Barta's bound for the XXZ model on a 10-site fragment of the face-centred cubic lattice

For 10 spins 1/2, H = Σ (−SᵢˣSⱼˣ − SᵢʸSⱼʸ + SᵢᶻSⱼᶻ) over 17 bonds: 1–3, 1–7, 1–8, 2–4, 2–9, 3–4, 3–5, 3–7, 3–8, 4–6, 4–9, 4–10, 5–8, 6–9, 6–10, 7–8, 9–10. Bound the lowest energy E with total Sᶻ = 0, and the step from E to the lowest energy with Sᶻ = 1.

Bounds are rounded outwards (lower ones down, upper ones up) unless marked “about”. Errors and the step's range come from the printed bounds.

Every exchange element is −1/2, though the graph has odd loops, so E ≥ min Hψ/ψ for any ψ > 0 on the 252 configurations with 5 spins down. If a counts antiparallel bonds, ψ = 1 has Hψ/ψ = 4.25 − a. As a is at most 13 and averages 17×2×5×5/(10×9) = 85/9, −8.75 ≤ E ≤ −5.194.

Take ψ = tᵃ with t = 1.26. Exchanging an antiparallel bond's spins adds −½t^(the change in a) to the diagonal energy. The worst configuration at each a:
a | configurations | down spins of the worst | Hψ/ψ
13 | 2 | {1,4,5,7,9} | −2.25 − ½(4t⁻¹ + 6t⁻² + 2t⁻³ + t⁻⁴) ≥ −6.426
12 | 8 | {1,4,5,6,7} | −1.75 − ½(t + 1 + 4t⁻¹ + 4t⁻² + t⁻³ + t⁻⁴) ≥ −6.176
11 | 60 | {2,3,4,6,8} | −1.25 − ½(t² + t + 4 + 4t⁻¹ + t⁻²) ≥ −6.577
10 | 80 | {1,2,3,4,6} | −0.75 − ½(t² + 4t + 4 + t⁻¹) ≥ −6.461
9 | 46 | {1…5} | −0.25 − ½(4t² + 2t + 2 + t⁻¹) ≥ −6.083
8 | 20 | {1,2,3,4,7} | 0.25 − ½(t³ + 3t² + 4t) ≥ −5.652
7 | 20 | {1,3,5,6,8} | 0.75 − ½(t⁴ + 2t + 4) ≥ −3.771
6 | 12 | {1,2,3,5,8} | 1.25 − ½(t⁴ + t² + 2t + 2) ≥ −3.065
5 | 2 | {1,2,3,7,8} | 1.75 − ½(t⁴ + 2t² + 2t) ≥ −2.358
1 | 2 | {1,3,5,7,8} | 3.75 − ½(t⁸) ≥ 0.573
So E ≥ −6.577.

For comparison, H is half the sum of the stars of 2, 3, 4 and 5 bonds around every site, with the minima −(2 + 2)/4, −(3 + 2)/4, −(4 + 2)/4 and −(5 + 2)/4, so E ≥ ½(−2×1 − 4×1.25 − 2×1.5 − 2×1.75) = −6.75.

The eigenvector certifies −6.05925 ≤ E ≤ −6.05924. Barta's and Rayleigh's bounds, each optimized, with parameters counted after symmetry and errors relative to that upper end:
  tᵃ (1 parameter): −6.577 (8.5%) and −5.967 (1.5%)
  a factor per bond (7 parameters): −6.141 (1.3%) and −6.030 (0.48%)
  + pairs at distance 2 (10 parameters): −6.108 (0.80%) and −6.0566 (0.044%)
  + all pairs (13 parameters): −6.103 (0.72%) and −6.0566 (0.044%)
Rayleigh's best t is about 1.400, and at its unrounded value Barta's bound is about −6.9.

With 4 spins down, such functions give [−6.034, −5.94168]. So by them alone the step lies between −6.034 + 6.0566 = 0.0226 and −5.94168 + 6.103 = 0.16132. That sector's eigenvector certifies [−5.94218, −5.94217], and the two eigenvectors narrow the difference to [0.11706, 0.11708].